Bosons with frustrated hopping on the stacked kagome lattice at filling 1/2

Each site of the infinite stacked kagome lattice (kagome layers directly above one another) holds any number of bosons, n = b†b. A site has 4 in-plane bonds and 2 interlayer bonds.
H = Σ_in-plane K_ij + 3 Σ_interlayer K_ij + Σ u_i, with K_ij = b_i†b_j + h.c. and u = 20n(n − 1).
Bound e, the lowest energy per site at mean density ⟨n⟩ = 1/2.

Bounds and percentage ranges are rounded outwards (lower ends down, upper ends up). Gaps and other percentages come from the printed numbers.

Anderson's bound writes H as a sum of overlapping cluster Hamiltonians h, each at least its lowest level. Single bonds need no chemical potential here. Each h conserves N = Σ n, so small N can be diagonalized (levels at or near the minimum are rounded down, to certified floors). For the tail of large N, h is bounded by a sum of one-site floors, since ±K_ij ≤ n_i + n_j.
An in-plane bond has h = K₁₂ + 0.1(u₁ + u₂). On |0, 2⟩, |1, 1⟩, |2, 0⟩ it is [4, √2, 0; √2, 0, √2; 0, √2, 4]. For N = 0…2 the lowest levels are 0, −1.0001, −0.828. For whole n the floor is 2n² − 3n ≥ 3n − 4 on each end, so h ≥ 3N − 8, which is at least 1 from N = 3 on.
An interlayer bond has 3 times the h of an in-plane bond.
So e ≥ 2 × (−1.0001) − 3.0003 ≥ −5.001.

Trial states bound e from above. The best Gutzwiller product of one-site states that was found has probabilities P(0), P(1), … ≈ 0.510, 0.480, 0.010, <0.001, … with |⟨b⟩| = 0.59; its phases are optimized over a 6-site cell. From its unrounded amplitudes, on-site energy 0.404 and hopping −2.82 give e ≤ −2.416. Products of clusters of 2 sites, holding 1/2 of the interlayer bonds, give −2.505. Those of 3 sites, holding 1/8 of the in-plane bonds and 1/2 of the interlayer bonds, give −2.511. Those of 4 sites, holding 3/4 of the interlayer bonds, give −2.558.

In the table, a cluster's bonds first have equal weights within a class, each with its share of its ends. Then each u, n and bond gets its own weight. The chemical potential is optimized for every entry. Sectors up to the listed N (lower for a row's smaller clusters) are certified one by one. Gaps from the reweighted bounds to −2.558 are relative to T = 2.92, the size of the hopping energy in the cluster product.
clusters | sites | N ≤ | states in the largest sector | e ≥ (equal) | e ≥ (reweighted) | gap | seconds
bonds | 2, 2 | 24 | 25 | −5.001 | −5.001 | 84% | 0.2
pairs of adjacent bonds of one class | 3, 3 | 5 | 21 | −4.031 | −4.030 | 50% | 0.1
triangles + interlayer bonds | 3, 2 | 5 | 21 | −3.739 | −3.699 | 39% | 0.1
4-rings | 4 | 6 | 84 | −4.038 | −4.038 | 51% | 0.05

Once averaged over the lattice's symmetries, a state has the same ⟨n⟩, ⟨u⟩ and ⟨K⟩ throughout each class, and reweighting exploits that. The optimum of the equally weighted triangles + interlayer bonds has these uncertified averages:
part | averages | its best share of the class's u or K
α: 3 sites of degree 2 | ⟨n⟩ = 0.50, ⟨u⟩ = 0.15 | 1.00
3 in-plane bonds α–α | ⟨K⟩ = −0.40 | 1.00
β: 2 sites of degree 1 | ⟨n⟩ = 0.50, ⟨u⟩ = 0.00 | <0.01
1 interlayer bond β–β | ⟨K⟩ = −1.00 | 1.00
After reweighting, ⟨u⟩ = 0.0002 to 0.03 on sites, ⟨K⟩ = −0.36 on in-plane bonds and ⟨K⟩ = −1.00 on interlayer bonds. Leaving the weights of n or of u unoptimized gives −3.718 or −3.739. With all weights free, also making equivalent sites agree on every P(n) up to n = 4 adds nothing visible. Thus −3.699 ≤ e ≤ −2.558, and the Gutzwiller bound is too high by 4.8% to 44% of T.

With the hopping scaled by s, using reweighted triangles + interlayer bonds:
s | e ≥ | Gutzwiller e ≤ | its largest |⟨b⟩|
1/4 | −0.919 | −0.525 | 0.53
1/2 | −1.842 | −1.103 | 0.55
3/4 | −2.769 | −1.734 | 0.57
5/4 | −4.633 | −3.142 | 0.61
3/2 | −5.570 | −3.908 | 0.63
2 | −7.453 | −5.533 | 0.65
As e is concave in s, the true hopping energy at s = 1 is at least (−7.453 + 2.558)/1 = −4.895 and at most (−2.558 + 0.919)/0.75 < −2.185.